Do 6gπ and 6hπ cross in LiH³⁺?

An electron in ℝ³ has H = −½Δ − 3/r_A − 1/r_B in atomic units, with A and B fixed R apart. In ξ = (r_A+r_B)/R and η = (r_B−r_A)/R, the level 6gπ has axial angular momentum m = 1, one node in ξ and 3 nodes in η, and 6hπ has m = 1, no node in ξ and 4 nodes in η (the names are those of the united atom). Are their energies E(R) ever equal?

Bounds are rounded outwards (lower ones down, upper ones up). The column "apart by at least" and the percentage come from the printed bounds.

6gπ starts from charge 4's 6g as −2/9 − 0.0005451R². 3pπ, 4dπ, 5fπ and 6gπ never cross, so at large R they end at −1/2 (n = 3 on A), −9/32 (n = 4 on A), −9/50 (n = 5 on A) and −1/8 (n = 6 on A), 6gπ with parabolic numbers n₁ = 1, n₂ = 3. There it is about −1/8 − 1/R − 6/R².
6hπ starts from charge 4's 6h as −2/9 − 0.0003108R². 2pπ, 3dπ, 4fπ, 5gπ and 6hπ never cross, so at large R they end at −9/8 (n = 2 on A), −1/2 (n = 3 on A), −9/32 (n = 4 on A), −9/50 (n = 5 on A) and −1/8 (n = 2 on B) (in a tie B's state is lower, as it feels the larger neighbour), 6hπ with parabolic numbers n₁ = 0, n₂ = 0. There it is about −1/8 − 3/R.
These series put 6gπ lower at small R and 6hπ lower at large R.

With E = −2p²/R², 2r_Ar_B(H−E) is the sum of X = −∂(ξ²−1)∂ + 1/(ξ²−1) + p²(ξ²−1) − 4Rξ on ξ > 1 and Y = −∂(1−η²)∂ + 1/(1−η²) + p²(1−η²) − 2Rη on |η| < 1. 6gπ pairs X's second eigenvalue α with Y's fourth β, and 6hπ the lowest with the fifth. As α + β grows with p and vanishes at the level, a level is above a trial energy exactly when its α + β > 0 there. On Laguerre and Legendre series, X and Y are diagonal plus a sum of squares. Dropping the squares beyond a cut gives exact floors under α and β, and zeroing the coefficients beyond it gives ceilings.
At R = 6 and p = 2.07, 6gπ has α ≤ −23.15 and β ≤ 23.03, so α + β ≤ −0.12; 6hπ has α ≥ −32.4 and β ≥ 32.7, so α + β ≥ 0.3. So 6gπ < −2(2.07/6)² < 6hπ.
At R = 10 and p = 3.5, 6gπ has α ≥ −27.7 and β ≥ 28.6, so α + β ≥ 0.9; 6hπ has α ≤ −39 and β ≤ 38, so α + β ≤ −1. So 6hπ < −2(3.5/10)² < 6gπ.
Hence they cross between 6 and 10. At 10, cuts at N Laguerre and L Legendre terms give:
N | L | 6hπ | 6gπ | apart by at least | time
3 | 6 | [−0.286, −0.239] | [−0.258, −0.230] | overlap | 10 ms
4 | 8 | [−0.2628, −0.2553] | [−0.2392, −0.2378] | 0.0161 | 10 ms
4 | 10 | [−0.2562, −0.2560] | [−0.2382, −0.2378] | 0.0178 | 10 ms

Bisecting [6, 10], with cuts that enclose each level to 1/30 of their difference before rounding:
R | 6gπ | 6hπ | lower | N, L (each the larger of the two levels')
8 | [−0.2418, −0.2417] | [−0.2451, −0.2450] | 6hπ | 5, 10
7 | [−0.2415, −0.2414] | [−0.2396, −0.2395] | 6gπ | 5, 9
7.5 | [−0.24182, −0.24180] | [−0.24222, −0.24220] | 6hπ | 5, 10
7.2 | [−0.2417, −0.2416] | [−0.2406, −0.2405] | 6gπ | 5, 10
7.4 | [−0.24177, −0.24176] | [−0.24166, −0.24165] | 6gπ | 5, 10
7.45 | [−0.24179, −0.24178] | [−0.24194, −0.24193] | 6hπ | 5, 10
7.42 | [−0.2417717, −0.2417715] | [−0.2417662, −0.2417659] | 6gπ | 6, 11
7.44 | [−0.241782, −0.241780] | [−0.241877, −0.241875] | 6hπ | 5, 11
A crossing lies in [7.42, 7.44], a range of 0.27%. The product RE falls as R grows, by the virial theorem, so the energy there is between 7.44×(−0.24179)/7.42 ≥ −0.2425 and 7.42×(−0.24177)/7.44 ≤ −0.2411, using long cuts for 6gπ's floor at 7.44 and its ceiling at 7.42.

There, uncertified, 6gπ has kinetic energy 0.245, ⟨ξ⟩ = 1.97 and ⟨η⟩ = −0.16 in its eigenfunctions of X and Y, and 6hπ has 0.283, 2.08 and −0.11, so the slopes differ by 0.038/7.42 ≈ 0.0051. Both have m = 1, yet the non-crossing rule fails, because α is a further conserved quantity: about −24.7 for 6gπ and −34.3 for 6hπ.

Since RE falls, on a stretch [x, y] the difference 6gπ − 6hπ is at least (y × 6gπ's floor at y − x × 6hπ's ceiling at x)/y:
on [14.7, 20], (14.7×0.265 − 20×0.191)/20 ≥ 0.00377;
on [12.5, 14.7], (12.5×0.264 − 14.7×0.218)/14.7 ≥ 0.00648;
on [11.3, 12.5], (11.3×0.261 − 12.5×0.229)/12.5 ≥ 0.00694;
on [10.46, 11.3], (10.46×0.258 − 11.3×0.234)/11.3 ≥ 0.00482;
on [10, 10.46], (10×0.256 − 10.46×0.237)/10.46 ≥ 0.00774.
That excludes a crossing from 10 to 20.